Delsarte–Yudin bounds for 13 pure states on ℂP⁶ with the logarithmic repulsion −ln r

N = 13 pure states of a system with 7 levels act as classical particles. Unit vectors x and y have the distance r = √(1 − |⟨x,y⟩|²). The energy E sums −ln r over all 78 pairs, and E₀ is its minimum.

Bounds are rounded outwards (lower ones down, upper ones up). Gaps come from the printed bounds.

With t = |⟨x,y⟩|², a pair has f(t) = −½ ln(1 − t). The zonal polynomials of ℂP⁶ are P₁ = (7t − 1)/6, P₂ = (36t² − 16t + 1)/21, P₃ = (165t³ − 135t² + 27t − 1)/56, P₄ = (715t⁴ − 880t³ + 330t² − 40t + 1)/126, … By the addition theorem, each structure factor S_k = 1 + (2/13) Σ_pairs P_k(t) is a sum of squares. For h = Σ c_k P_k,
E = 84.5 c₀ − 6.5 h(1) + Σ_pairs (f − h) + 6.5 Σ_(k≥1) c_k S_k,
so E₀ ≥ 84.5 c₀ − 6.5 h(1) if h ≤ f and c₁, c₂, … ≥ 0.

Where should h touch f? The uniform moments are ⟨t^j⟩ = 1/7, 1/28, … If S₁ to S_m vanished, a particle's 12 partners would have Σ t^j = 13⟨t^j⟩ − 1 = 6/7, −15/28, … up to j = m. Rule m, the Gauss or Radau quadrature for these sums, puts w partners at each root t of a polynomial. As f's derivatives are nonnegative, its Hermite interpolant there is an h ≤ f. Each has c_k ≥ 0, and proves E₀ ≥ 6.5 Σ w f. The last column is the rule's own 1 + Σ w P_(m+1)(t), which no real configuration can make negative. All entries are calculated from the unrounded t and w.
m | polynomial | t (w) | f(t) | lower bound | S_(m+1)
1 | 14t − 1 | 1/14 (12) | 0.03705 | 2.8902109 | 1.0
At m = 2, the rule has a root outside (0, 1). Rule 1 has S₃ = 1.1, S₄ = 0.95, S₅ = 1.0, S₆ = 0.99, S₇ = 1.0, and nothing negative up to k = 12, so by duality those degrees add nothing.

The best of 1000 numerical descents has, numerically, 13 inequivalent sites, with t from 0.07 to 0.073. Its verified energy gives 2.8902109 ≤ E₀ ≤ 2.8902278. Random positions average 6.500, so the correlation energy (the amount that the upper bound saves) is 3.610. Relative to the correlation energy, the gap is 0.00047% at degree 1.

Of the remaining gap of 1.69×10⁻⁵, Σ (f − h) supplies 91.6% (all shares are uncertified, and from unrounded values). Here the trial's pairs are assigned to the relaxed optimum's nearest shell in t:
r | partners, relaxed | partners, trial | share of gap
0.964 | 12.0 | 12 | 91.6%
The S_k supply 8.4%. Forbidding P_k at degree 1 adds the last column to the relative gap. A 0 means zero within the solvers' tolerance.
k | c_k | relaxed S_k | trial S_k | share of gap | loss
1 | 0.462 | 0 | 4.7×10⁻⁷ | 8.4% | 80%

No slack term can exceed the gap, so a ground state has every r in [0.959, 0.968] (by interval bounds on the last f − h; the trial's least is 0.963) and S₁ ≤ 1.69×10⁻⁵/(6.5c₁) ≤ 5.7×10⁻⁶.